The transverse-field Ising model on a polyhedron of 8 triangles and 2 quadrilaterals, at Γ = 0.5

With Pauli matrices on 8 sites, H = C − Γ Σ Xᵢ and C = Σ J ZᵢZⱼ over 16 bonds:
J = 1 on 1–2, 1–5, 1–8, 2–3, 2–4, 2–7, 3–4, 3–7, 4–5, 4–6, 4–7, 5–6, 5–8, 6–7, 6–8, 7–8
Bound the lowest energy E₀.

Bounds are rounded outwards (lower ones down, upper ones up), and the values g(b) are rounded down before they are summed. Errors come from the printed bounds.

C is least, −6, in 20 configurations, such as {1,4,7} down, which frustrates 2–3, 4–7, 5–6, 5–8, 6–8. So −6 − 8×0.5 = −10 ≤ E₀ ≤ −6. Give each site half of its bonds' energy, of size at most ½Σ|J|. Xᵢ anticommutes with that, so E₀ ≥ −2×√(0.5² + 1.5²) − 4×√(0.5² + 2²) − 2×√(0.5² + 2.5²) ≥ −16.508. That ignores frustration. Sharing out only 0.1C, and bounding the rest by C's minimum, E₀ ≥ −0.9×6 − 2×√(0.5² + 0.15²) − 4×√(0.5² + 0.2²) − 2×√(0.5² + 0.25²) ≥ −9.717.

No off-diagonal element is positive, so E₀ ≥ min Hψ/ψ over configurations, for any ψ > 0 (Barta). Take ψ = r^(C/2) with r = 0.65. If flipping site i raises C by 2bᵢ, then Hψ/ψ = Σ g(bᵢ) with g(b) = −b/2 − 0.5×0.65ᵇ, which is at least −2.559 at b = 5, −2.09 at 4, −1.638 at 3, −1.212 at 2, −0.825 at 1, −0.5 at 0, −0.27 at −1, −0.184 at −2, −0.321 at −3, −0.802 at −4, −1.81 at −5. The worst configuration at each value of C:
C | configurations | down spins of the worst | Hψ/ψ
−6 | 20 | {1,4,7} | 3g(3) + g(2) + g(1) + 3g(0) ≥ −8.451
−4 | 44 | {1,3,4,6,7} | g(4) + g(3) + 2g(2) + g(0) + 3g(−1) ≥ −7.462
−2 | 48 | {5,7} | g(5) + g(4) + 2g(0) + 3g(−1) + g(−2) ≥ −6.643
0 | 54 | {2,5} | 2g(4) + g(1) + 2g(−1) + 2g(−2) + g(−3) ≥ −6.234
2 | 40 | {1,6} | g(4) + g(3) + 2g(0) + g(−2) + 3g(−3) ≥ −5.875
4 | 20 | {1,3} | 2g(3) + g(0) + 2g(−2) + 2g(−3) + g(−4) ≥ −5.588
6 | 16 | {1,5} | g(2) + g(1) + g(0) + 2g(−2) + 2g(−3) + g(−5) ≥ −5.357
8 | 8 | {5} | g(4) + g(−1) + 2g(−2) + 2g(−3) + g(−4) + g(−5) ≥ −5.982
10 | 4 | {1} | g(3) + 3g(−2) + g(−3) + g(−4) + 2g(−5) ≥ −6.933
16 | 2 | {} | 2g(−3) + 4g(−4) + 2g(−5) ≥ −7.47
So Barta's bound is E₀ ≥ −8.451.

The eigenvector certifies −7.60170 ≤ E₀ ≤ −7.60169. It has mean X ≈ 0.59, and weight ≈ 0.72 on the 20 minima of C. Optimized Barta and Rayleigh bounds, with sizes counted after symmetry, and errors from that upper end relative to the 1.60169 that it gains below −6:
  log ψ ∝ C (1 parameter): −8.430 (52%) and −7.497 (6.5%)
  a weight per bond (10 parameters): −8.162 (35%) and −7.548 (3.4%)
  + ZᵢZⱼ at distance 2 (18 parameters): −7.881 (17%) and −7.588 (0.85%)
  + any function of each bᵢ (29 parameters, 0.1 s): −7.660 (3.6%) and −7.5983 (0.21%)
Minimizing ⟨H⟩ subject only to ⟨O†O⟩ ≥ 0 needs no enumeration. It gives −8.344 (46%; 60 moments) with O spanned by 1 and single Paulis, −8.043 (28%; 147 moments) with bond ZZ too and −7.631 (1.8%; 920 moments, 0.7 s) with all bond strings.

The two simple lower bounds at other fields, each retuned, with wC shared out among the sites and the rest bounded by C's minimum:
Γ | w | anticommutation ≥ | r | Barta ≥ | E₀ ≤
0.25 | 0.05 | −7.86 | 0.56 | −7.11 | −6.59
1 | 0.2 | −13.44 | 0.74 | −11.51 | −10.46
3 | 0.6 | −28.30 | 0.8713 | −25.85 | −25.07
10 | 1 | −81.64 | 0.9539 | −80.68 | −80.37